Certified correlations of the spin-½ Heisenberg chain of linked tetrahedra

Each cell n ∈ ℤ has spins aₙ, bₙ, cₙ and dₙ of length ½ (ħ = 1), and

H = Σₙ [aₙ·bₙ + aₙ·cₙ + aₙ·dₙ + bₙ·cₙ + bₙ·dₙ + cₙ·dₙ + 1.5 dₙ·aₙ₊₁].

Bound the mean of O = dₙ·aₙ₊₂, averaged over n, in every ground state, and then other correlations.

Bounds, including those on probabilities, are rounded outwards (lower ones down, upper ones up). Widths and probabilities come from the printed bounds.

The spectrum of O runs from −0.75 to 0.25. A matrix-product state of bond dimension χ = 48 has energy at most U = −1.951 per cell. A ground state of H is a trial state for H + tΣₙO, so if that operator's energy is at least L(t), then t⟨O⟩ ≥ L(t) − U.

Averaged over translations, any state's density matrix on the consecutive sites a₁, b₁, c₁, d₁, a₂, b₂, c₂, d₂, a₃, b₃, c₃ (written a₁…c₃) has equal marginals on its first and last seven spins. Minimizing the energy over all such matrices, at round values of t picked with hindsight from the optimization below, gives:

t | L(t) | ⟨O⟩
−1 | −1.892 | ≤ −0.059
−0.5 | −1.902 | ≤ −0.098
−0.2 | −1.9394 | ≤ −0.058
0.2 | −2.0120 | ≥ −0.305
0.5 | −2.083 | ≥ −0.264
1 | −2.236 | ≥ −0.285

With t optimized for each side, and shown rounded, the interval is as follows. Each row rests on separate certificates, which are not printed. Widths are fractions of the operator's spectral range.

best cluster tried of each length, by L(0) | L(0) | best t (lower, upper) | ⟨O⟩ | width | time
each of a₁…a₃, a₁…b₃ and a₁…c₃ | −1.973 | 0.516, −0.51 | −0.264 to −0.099 | 17% | 0.2 s, 0.4 s and 1 s

Without any U, a₁…c₃ allows −0.75 to 0.25; with U = −0.87499 (χ = 1), −0.745 to 0.25; with U = −1.87499 (χ = 2), −0.361 to 0.002; with U = −1.905 (χ = 4), −0.330 to −0.032.

The same method bounds other means. The last two columns, from the density matrix that gives L(0) and from the trial state, are uncertified.

operator | spectral range | proved on a₁…c₃ | width | at L(0) | trial state
aₙ·bₙ | 1 | −0.144 to 0.115 | 26% | 0.000 | 0.000
aₙ·dₙ | 1 | −0.385 to −0.118 | 27% | −0.246 | −0.171
bₙ·cₙ | 1 | −0.75 to −0.640 | 11% | −0.750 | −0.750
dₙ·aₙ₊₁ | 1 | −0.722 to −0.544 | 18% | −0.651 | −0.687
aₙ·aₙ₊₁ | 1 | 0.095 to 0.214 | 12% | 0.164 | 0.130
dₙ·aₙ₊₂ | 1 | −0.264 to −0.099 | 17% | −0.182 | −0.148
aₙ·dₙ₊₁ | 1 | −0.264 to −0.020 | 24% | −0.182 | −0.040
aₙ·aₙ₊₂ | 1 | 0.003 to 0.214 | 21% | 0.164 | 0.044

These averages over n have consequences. The spins bₙ and cₙ are entangled for at least some n, as −0.64 < −0.25, the limit for separable states, and form a singlet with mean probability 89.0 to 100.0%. The spins dₙ and aₙ₊₁ are entangled for at least some n, as −0.544 < −0.25, and form a singlet with mean probability 79.4 to 97.2%. The sign of ⟨aₙ·bₙ⟩ stays open.